Conditions for an energy difference from 2-RDM bounds: the out-of-plane π electrons of the molecule CN=C=NN=N with its C1–H7, C1–H8 and C1–H9 bonds stretched to 1.25 Å

The molecule C₂H₄N₄ (SMILES CN=C=NN=N, with its heavy atoms numbered from the left), with its C1–H7, C1–H8 and C1–H9 bonds stretched from 1.09 to 1.25 Å. Bond lengths in Å: N2–C3 1.19; C3–N4 1.21; N5–N6 1.22. We keep 6 electrons in 5 localized RHF/6-31G orbitals, and freeze the other 38. Filled in the mean field: 1 = π(N2–C3), 2 = π(C3–N4), 3 = π(N5–N6). Empty: 4 = π*(N5–N6), 5 = π*(N2–C3–N4).

H = Σ h_pq E_pq + ½ Σ (pq|rs)(E_pq E_rs − δ_qr E_ps), where E_pq = a_p†a_q + b_p†b_q, and a and b annihilate up and down electrons. Our bounds are for this finite model, defined by these rounded integrals, with h_pq = h_qp, (pq|rs) = (qp|rs) = (rs|pq) and all others zero. Repulsion integrals under 10 were replaced by their mean field. All energies are in millihartree.
h11 = −1916, h22 = −2159, h33 = −1902, h44 = −1603, h55 = −1634, h12 = −104, h13 = 34, h14 = 9, h15 = 91, h23 = −84, h24 = 47, h25 = −52, h34 = −120, h35 = −41, h45 = −23
(11|11) = 554, (11|22) = 268, (11|33) = 153, (11|44) = 162, (11|55) = 461, (22|22) = 560, (22|33) = 275, (22|44) = 315, (22|55) = 406, (33|33) = 523, (33|44) = 528, (33|55) = 198, (44|44) = 560, (44|55) = 218, (55|55) = 509
(12|12) = 14, (15|15) = 120, (23|23) = 11, (24|24) = 38, (25|25) = 88, (34|34) = 169, (45|45) = 10
(11|14) = 32, (11|15) = 86, (11|23) = −10, (11|24) = −26, (11|25) = −75, (11|34) = 11, (11|35) = 25, (11|45) = 12, (22|13) = −12, (22|15) = −73, (22|24) = −75, (22|25) = 94, (22|34) = 54, (22|35) = 11, (22|45) = −45, (33|13) = 10, (33|14) = −28, (33|15) = −26, (33|23) = 13, (33|24) = 59, (33|25) = 38, (33|34) = −10, (33|35) = −30, (44|14) = −27, (44|15) = −30, (44|23) = 20, (44|24) = 55, (44|25) = 51, (44|34) = 22, (44|35) = −29, (55|12) = 26, (55|13) = −14, (55|14) = 19, (55|15) = −23, (55|24) = −50, (55|25) = −40, (55|34) = 25, (55|35) = 28, (55|45) = −11
(12|15) = −31, (12|25) = −21, (13|34) = −14, (14|15) = 13, (15|45) = 13, (23|34) = 38, (24|25) = −20, (24|45) = 12, (25|34) = 14, (25|35) = −10, (25|45) = −21, (34|45) = −21

Let Δ be the energy of the lowest triplet with 6 electrons less that of the lowest singlet with 6, which is a spin gap within these orbitals. The difference of two lower bounds only estimates Δ. A rigorous window takes each lower bound against the other state's upper bound, so its width is the sum of the two gaps. Which conditions narrow it? The variational 2-RDM (two-electron reduced density matrix) lower bound, or bootstrap, is a semidefinite program. Its unknowns are the one- and two-body moments (expectation values), and it minimizes ⟨H⟩ under conditions that the true state meets. The moments that it finds, the minimizer, need not be those of any state. They can be taken real, and averaged over spin rotations. For an open shell, averaging over rotations makes the program smaller but the bound weaker. We start with the sum rules ⟨N⟩ = 6, ⟨E_pq N⟩ = 6⟨E_pq⟩ and ⟨S²⟩ = 0 for the singlet, or ⟨N⟩ = 6, ⟨E_pq N⟩ = 6⟨E_pq⟩ and ⟨S²⟩ = 2 for the triplet, and with ⟨O†O⟩ ≥ 0 for every O that removes two electrons (the P condition), adds two (Q) or moves one (G). At each step we try further conditions, going on to larger ones, up to a limit, if none gains much. We shortlist them by their results, and from that list keep for both states the cheapest that narrows the window at least half as much as the best. Where a cost differs between the states we give the larger.

For orbital 1, say, α1 = a1†a1, β1 = b1†b1, α1′ = 1 − α1, n1 = E11, m1 = 2 − n1, q1 = n1 − 1, S1 is its spin, and s1 projects on single occupation. Numbers are computed in floating point unless they are called proved. Proved bounds are rounded outwards. Unproved energies and gains can be off by 1 in their last digit, as we round them so that they add up. Working uses the printed numbers, an expectation value given without working uses the unrounded moments, and a 0 may be a small number rounded.

The upper bounds come from trial states. Their main configurations are given as the number of electrons in each orbital, with their weights rounded down.
With 6 electrons, the lowest singlet eigenvector is at −7642.026, with 22200 93.3%, 22020 4.3%, 02202 1.2%, 20202 0.47%, 02211 0.07%, 20211 0.05%.
With 6 electrons, the lowest triplet eigenvector is at −7449.492, with 22110 72.9%, 21210 10.6%, 22101 4.2%, 12210 3.5%, 21201 3.0%, 12201 2.5%.
They put Δ at 192.534.

Step 1. P, Q and G leave gaps of 2.566 and 22.594. So the difference of the two lower bounds has an error of −20.028, and the window on Δ has width 25.160.

We look at the singlet. We show a few of the moments, rounded, in units of 10⁻⁵. We mostly pick ones that differ a lot from the trial state's, or that a test below depends on.
moment | meaning | trial state | minimizer
m2m3 | holes in π(C3–N4) times holes in π(N5–N6) | 225 | 2062
m2n4 | holes in π(C3–N4) times electrons in π*(N5–N6) | 595 | 3230
m3n5 | holes in π(N5–N6) times electrons in π*(N2–C3–N4) | 533 | 2815
n4n5 | electrons in π*(N5–N6) times electrons in π*(N2–C3–N4) | 554 | 4002
E42² | a pair from π(C3–N4) to π*(N5–N6) | −4340 | −8258
E52² | a pair from π(C3–N4) to π*(N2–C3–N4) | −13919 | −15836
E42n4 | an electron from π(C3–N4) to π*(N5–N6), times electrons in π*(N5–N6) | 124 | −252
Against the trial state, the minimizer changes the terms of H that move no electrons by +4.48. Among the others, it saves most on moving a pair from π(C3–N4) to π*(N2–C3–N4) (−1.69), then a pair from π(C3–N4) to π*(N5–N6) (−1.49), then an electron from π(C3–N4) to π*(N5–N6) (−1.35).
With K = n4 + n5 electrons excited, ⟨K(K − 1)⟩/⟨K⟩ would be 1 for double excitations alone. It is 1.04 in the trial state and 1.50 in the minimizer, whose excitations come in larger bunches.

To find the numbered tests, we scan thousands of simple inequalities at the minimizer, and pick a few that it breaks, favouring short ones with a large estimated gain. For contrast, we sometimes add one that it meets.

(1) W = 8 S1·S4 + 3 S1·S5 vanishes unless π(N2–C3) has an unpaired electron. If only orbital 4 has one too, W ≥ −6, and if only 5 has, W ≥ −9/4. If both have, W is 11/4 in the quartet and −25/4 or ¾ in the doublets. So W ≥ −(25/4) s1.
⟨(25/4) s1 + 8 S1·S4 + 3 S1·S5⟩ = (25/4)(201) + 8(−115) + 3(−25) ≈ 261, so it holds. The trial state gives 465.

Erdahl's T1 condition is ⟨O†O + OO†⟩ ≥ 0 for any sum O of products of three annihilators. The three-body terms cancel.
(2) This tests the amplitude for moving an electron from π(C3–N4) to π*(N5–N6) with the T1 operators u = a3a4b4, v = b2a3a4 and w = a2b2a3, writing (u,v) for ⟨u†v + vu†⟩.
(u,u) = ⟨α3α4β4 + α3′α4′β4′⟩ = ⟨α3′ − α3′α4 − α3′β4 + α4β4⟩ = 4555 − 4520 − 4486 + 4638 = 187
(v,v) = ⟨β2α3α4 + β2′α3′α4′⟩ = ⟨α4 + β2′α3′ − β2′α4 − α3′α4⟩ = 4894 + 526 − 784 − 4520 = 116
(w,w) = ⟨α2β2α3 + α2′β2′α3′⟩ = ⟨1 − α2′ − β2′ − α3′ + α2′β2′ + α2′α3′ + β2′α3′⟩ = 100000 − 1008 − 1008 − 4555 + 912 + 505 + 526 = 95372
(u,v) = ⟨−b4†b2α3′ + b4†b2α4⟩ = −110 + (−126) = −236
(u,w) = ⟨a4†b4†b2a2⟩ = −4129
(v,w) = ⟨a4†a2 − a4†a2β2′ − a4†a2α3′⟩ = −562 − 6 − 34 = −602
For O = 20u + 18v + w, (O,O) = 400(187) + 324(116) + 95372 + 720(−236) + 40(−4129) + 36(−602) = −148996, which is impossible. The trial state gives 51366. Mixing in 148996/200362 ≈ 74% of the trial state would repair it, so alone it can close at most that much of the gap.

We look at the triplet. The unit is now 10⁻³.
moment | meaning | trial state | minimizer
q4 | excess electrons in π*(N5–N6) | −96 | −542
s4 | π*(N5–N6) singly occupied | 898 | 385
q3q4 | excess electrons in π(N5–N6) times excess electrons in π*(N5–N6) | −57 | −611
S1·S4 | spin correlation of π(N2–C3) and π*(N5–N6) | 9 | 56
E43² | a pair from π(N5–N6) to π*(N5–N6) | −19 | −293
Against the trial state, the minimizer changes the terms of H that move no electrons by −28.28. Among the others, it saves most on moving a pair from π(N5–N6) to π*(N5–N6) (−46.25).

(3) The spin of π*(N5–N6) can couple to π(N2–C3) only while that holds one electron, and S1·S4 is −¾ in a singlet and ¼ in a triplet. So S1·S4 ≤ ¼ s1.
⟨¼ s1 − S1·S4⟩ = ¼(193) − 56 = −7.75, which is impossible. The trial state gives 7.8.

(4) This tests the amplitude for moving an electron from π*(N5–N6) to π*(N2–C3–N4) with the T1 operators u = a3a4b4, v = a3a4b5 and w = a3b4a5.
(u,u) = ⟨α3α4β4 + α3′α4′β4′⟩ = ⟨1 − α3 − α4 − β4 + α3α4 + α3β4 + α4β4⟩ = 2
(v,v) = ⟨α3α4β5 + α3′α4′β5′⟩ = ⟨1 − α3 − α4 − β5 + α3α4 + α3β5 + α4β5⟩ = 63
(w,w) = ⟨α3β4α5 + α3′β4′α5′⟩ = ⟨1 − α3 − β4 − α5 + α3β4 + α3α5 + β4α5⟩ = 64
(u,v) = ⟨−b5†b4 + b5†b4α3 + b5†b4α4⟩ = −14
(u,w) = ⟨a5†a4 − a5†a4α3 − a5†a4β4⟩ = 9
(v,w) = ⟨−a4†b5†b4a5⟩ = 54
For O = 2u + v − w, (O,O) = 4(2) + 63 + 64 + 4(−14) − 4(9) − 2(54) = −65, which is impossible. The trial state gives 136.

T2 is like T1, but for products of a creator followed by two annihilators. T2′ extends T2 by letting each of its two squares add its own single annihilators, on any of the same orbitals, to O. Braces limit O to some orbitals. Three sets in braces give the orbitals for each of O's three factors. We can ask that a few orbitals have a positive reduced density matrix, with only the electron numbers and spins that the other orbitals can complete. Its higher moments are new unknowns, shared with any other condition on those orbitals.
A condition's cost is its number of Lagrange multipliers: one for an equation or inequality, and r(r + 1)/2 for each spin block with r rows, which makes 1000 for P, Q and G. Its gain is the rise in the bound when we add it and solve again.
To search for good orbitals for a type of condition, we estimate the gains of many choices for one state, solve with up to three of the most promising, and list the best for that state. Other candidates may just take the orbitals of a numbered test. In all we solve with 18 conditions, and list 9.
condition | cost | singlet's gain | triplet's gain | error | width
(2) alone | 1 | 0.328 | 0.000 | −20.356 | 24.832
density matrix of {1,4} | 15 | 0.000 | 0.789 | −19.239 | 24.371
T2 on {3}†{3}{1,2,4} | 27 | 0.015 | 0.000 | −20.043 | 25.145
T1 on {2,3,4} | 37 | 0.536 | 1.679 | −18.885 | 22.945
(1) for every choice of orbitals | 60 | 0.000 | 0.000 | −20.028 | 25.160
(4) for every choice of orbitals | 60 | 0.026 | 0.901 | −19.153 | 24.233
T2′ on {4,5} | 81 | 0.002 | 0.408 | −19.622 | 24.750
T2 on {1,4,5}†{4,5}{4,5} | 84 | 0.014 | 0.224 | −19.818 | 24.922
density matrix of {3,4,5} | 91 | 0.448 | 14.472 | −6.004 | 10.240
We keep the density matrix of {3,4,5}, and the gaps become 2.118 and 8.122.

Step 2. The triplet has the larger gap. The unit is now 10⁻⁴.
moment | meaning | trial state | minimizer
q3 | excess electrons in π(N5–N6) | 2021 | 2487
s3 | π(N5–N6) singly occupied | 7942 | 7433
q3q4 | excess electrons in π(N5–N6) times excess electrons in π*(N5–N6) | −568 | −799
E51² | a pair from π(N2–C3) to π*(N2–C3–N4) | −1794 | −2198
E32q4 | an electron from π(C3–N4) to π(N5–N6), times excess electrons in π*(N5–N6) | −364 | −509

The negative eigenvalues of the whole T1 matrix, over spin orbitals, add up to −900 in those units, with most weight on products of the orbitals 145 (16%), 125 (12%), 155 (10%) and 344 (9%). Those of T2 add up to −3659, led by 1†25 (5%), 1†14 (5%), 2†15 (4%) and 4†15 (4%).

(5) This tests the amplitude for moving an electron from π(C3–N4) to π(N5–N6) with the T1 operators u = a2a4b4, v = a3a4b4 and w = a4b4a5.
(u,u) = ⟨α2α4β4 + α2′α4′β4′⟩ = ⟨α2′ − α2′α4 − α2′β4 + α4β4⟩ = 227
(v,v) = ⟨α3α4β4 + α3′α4′β4′⟩ = ⟨1 − α3 − α4 − β4 + α3α4 + α3β4 + α4β4⟩ = 225
(w,w) = ⟨α4β4α5 + α4′β4′α5′⟩ = ⟨1 − α4 − β4 − α5 + α4β4 + α4α5 + β4α5⟩ = 619
(u,v) = ⟨−a3†a2 + a3†a2α4 + a3†a2β4⟩ = −255
(u,w) = ⟨−a5†a2 + a5†a2α4 + a5†a2β4⟩ = −49
(v,w) = ⟨−a5†a3 + a5†a3α4 + a5†a3β4⟩ = −52
For O = 5u + 5v + w, (O,O) = 25(227) + 25(225) + 619 + 50(−255) + 10(−49) + 10(−52) = −1841, which is impossible. The trial state gives 670.

We solve with 10 conditions, and list 4.
condition | cost | singlet's gain | triplet's gain | error | width
T1 on {4}{4}{2,3,5} | 6 | 0.000 | 0.327 | −5.677 | 9.913
T1 on {1,2,5} | 37 | 0.269 | 0.743 | −5.530 | 9.228
T2′ on {1,2} | 81 | 0.000 | 0.000 | −6.004 | 10.240
density matrix of {2,3,4} | 91 | 0.605 | 1.807 | −4.802 | 7.828
We keep the density matrix of {2,3,4}, and the gaps become 1.513 and 6.315.

Step 3. The triplet has the larger gap.
moment | meaning | trial state | minimizer
m1 | holes in π(N2–C3) | 909 | 1106
q3 | excess electrons in π(N5–N6) | 2021 | 2330
s3 | π(N5–N6) singly occupied | 7942 | 7611
E51 | an electron from π(N2–C3) to π*(N2–C3–N4) | −364 | −545
E51² | a pair from π(N2–C3) to π*(N2–C3–N4) | −1794 | −2207

We solve with 23 conditions, and list 9.
condition | cost | singlet's gain | triplet's gain | error | width
density matrix of {1,2,4} | 91 | 0.121 | 1.160 | −3.763 | 6.547
T2 on {1,2}†{1,2}{1,4} | 126 | 0.010 | 0.168 | −4.644 | 7.650
T1 on {1,5}{4,5}{1,2,4} | 130 | 0.266 | 1.048 | −4.020 | 6.514
T1 on {1,2,4,5} | 220 | 0.502 | 1.482 | −3.822 | 5.844
T2 on {1,2}†{1,2}{1,4,5} | 308 | 0.032 | 0.543 | −4.291 | 7.253
T2′ on {1,2}†{1,2,4}{1,2,4} | 321 | 0.022 | 0.250 | −4.574 | 7.556
density matrix of {1,2,4,5} | 475 | 1.067 | 3.829 | −2.040 | 2.932
T2′ on {1,2,4} | 606 | 0.079 | 0.267 | −4.614 | 7.482
T2 on {1,2,5}†{1,2}{1,2,4,5} | 786 | 0.330 | 0.772 | −4.360 | 6.726
We keep the density matrix of {1,2,4,5}, and the gaps become 0.446 and 2.486.

For comparison, P, Q and G would leave 0.364 and 12.658 with all of T1 at a cost of 875, or 0.009 and 12.746 with all of T2′ at a cost of 10455.

For the member of the multiplet with Sz = S, which S₊ annihilates, instead of the average over rotations, P, Q and G alone would cost 2795 and leave an energy gap of 0.149 for the triplet.

For the conditions that we kept, the Lagrange multipliers write H as a constant plus terms with nonnegative expectation values (a sum-of-squares certificate, too long to print). Rounding them and the trial states, checking in exact arithmetic and rounding the result outwards proves −7642.473 ≤ E(singlet) ≤ −7642.026 and −7451.979 ≤ E(triplet) ≤ −7449.492.
So 190.047 ≤ Δ ≤ 192.981.